Barta's bound for the XY model on a 10-site fragment of the triangular lattice

For 10 spins 1/2, H = Σ (−SᵢˣSⱼˣ − SᵢʸSⱼʸ) over 13 bonds: 1–4, 1–5, 2–6, 2–7, 3–4, 4–5, 4–9, 5–6, 5–9, 6–7, 6–10, 7–8, 7–10. Bound the lowest energy E with total Sᶻ = 0, and the step from E to the lowest energy with Sᶻ = 1.

Bounds are rounded outwards (lower ones down, upper ones up) unless marked “about”, and the stars' minima are rounded down. Errors and the step's range come from the printed bounds.

Every exchange element is −1/2, though the graph has odd loops, so E ≥ min Hψ/ψ for any ψ > 0 on the 252 configurations with 5 spins down. If a counts antiparallel bonds, ψ = 1 has Hψ/ψ = −0.5a. As a is at most 11 and averages 13×2×5×5/(10×9) = 65/9, −5.5 ≤ E ≤ −3.611.

Take ψ = tᵃ with t = 1.19. Exchanging an antiparallel bond's spins adds −½t^(the change in a) to the diagonal energy. The worst configuration at each a:
a | configurations | down spins of the worst | Hψ/ψ
11 | 2 | {1,3,6,7,9} | −½(2t⁻¹ + 9t⁻²) ≥ −4.019
10 | 4 | {1,4,6,7,9} | −½(t + t⁻¹ + 7t⁻² + t⁻⁴) ≥ −3.737
9 | 42 | {1,3,5,6,7} | −½(t² + 4 + 2t⁻¹ + 2t⁻²) ≥ −4.255
8 | 68 | {1,3,5,6,8} | −½(t² + t + 5 + t⁻¹) ≥ −4.224
7 | 76 | {1,2,3,5,6} | −½(4t² + 2 + t⁻¹) ≥ −4.253
6 | 28 | {1,2,4,5,6} | −½(4t² + t + 1) ≥ −3.928
5 | 16 | {1…5} | −½(3t² + 2) ≥ −3.125
4 | 12 | {1,3,4,5,8} | −½(t⁴ + t³ + t² + 1) ≥ −3.054
3 | 2 | {1,4,5,8,9} | −½(t⁶ + 2t³) ≥ −3.106
1 | 2 | {1,3,4,5,9} | −½(t⁶) ≥ −1.420
So E ≥ −4.255. Raising t worsens the row a = 7, and lowering it a = 9. Numerically, those values of a hold 24% and 33% of the true state's weight.

For comparison, a star of d bonds with Sᶻ = m has its lowest level at −Δ/4 − ½√((d+1)²/4 + (Δ² − 1)m²) if |m| ≤ (d − 1)/2, where Δ = 0 is the zz coupling. Its polarized states, at Δd/4, lie higher. H is half the sum of the stars of 1, 2 and 4 bonds around every site, with the minima −2/4, −½√(1.5² − 1×0.5²) and −½√(2.5² − 1×0.5²), so E ≥ ½(−2×0.5 − 4×0.708 − 4×1.225) = −4.366.

The eigenvector certifies −3.90006 ≤ E ≤ −3.90005. Barta's and Rayleigh's bounds, each optimized, with parameters counted after symmetry and errors relative to that upper end:
  tᵃ (1 parameter): −4.255 (9.1%) and −3.838 (1.6%)
  a factor per bond (5 parameters): −4.055 (4.0%) and −3.851 (1.3%)
  + pairs at distance 2 (10 parameters): −3.970 (1.8%) and −3.8968 (0.083%)
  + all pairs (13 parameters): −3.942 (1.1%) and −3.8972 (0.073%)
Rayleigh's best t is about 1.234, and at its unrounded value Barta's bound is about −4.4.

With 4 spins down, such functions give [−3.877, −3.8273]. So by them alone the step lies between −3.877 + 3.8972 = 0.0202 and −3.8273 + 3.942 = 0.1147. That sector's eigenvector certifies [−3.82856, −3.82855], and the two eigenvectors narrow the difference to [0.07149, 0.07151].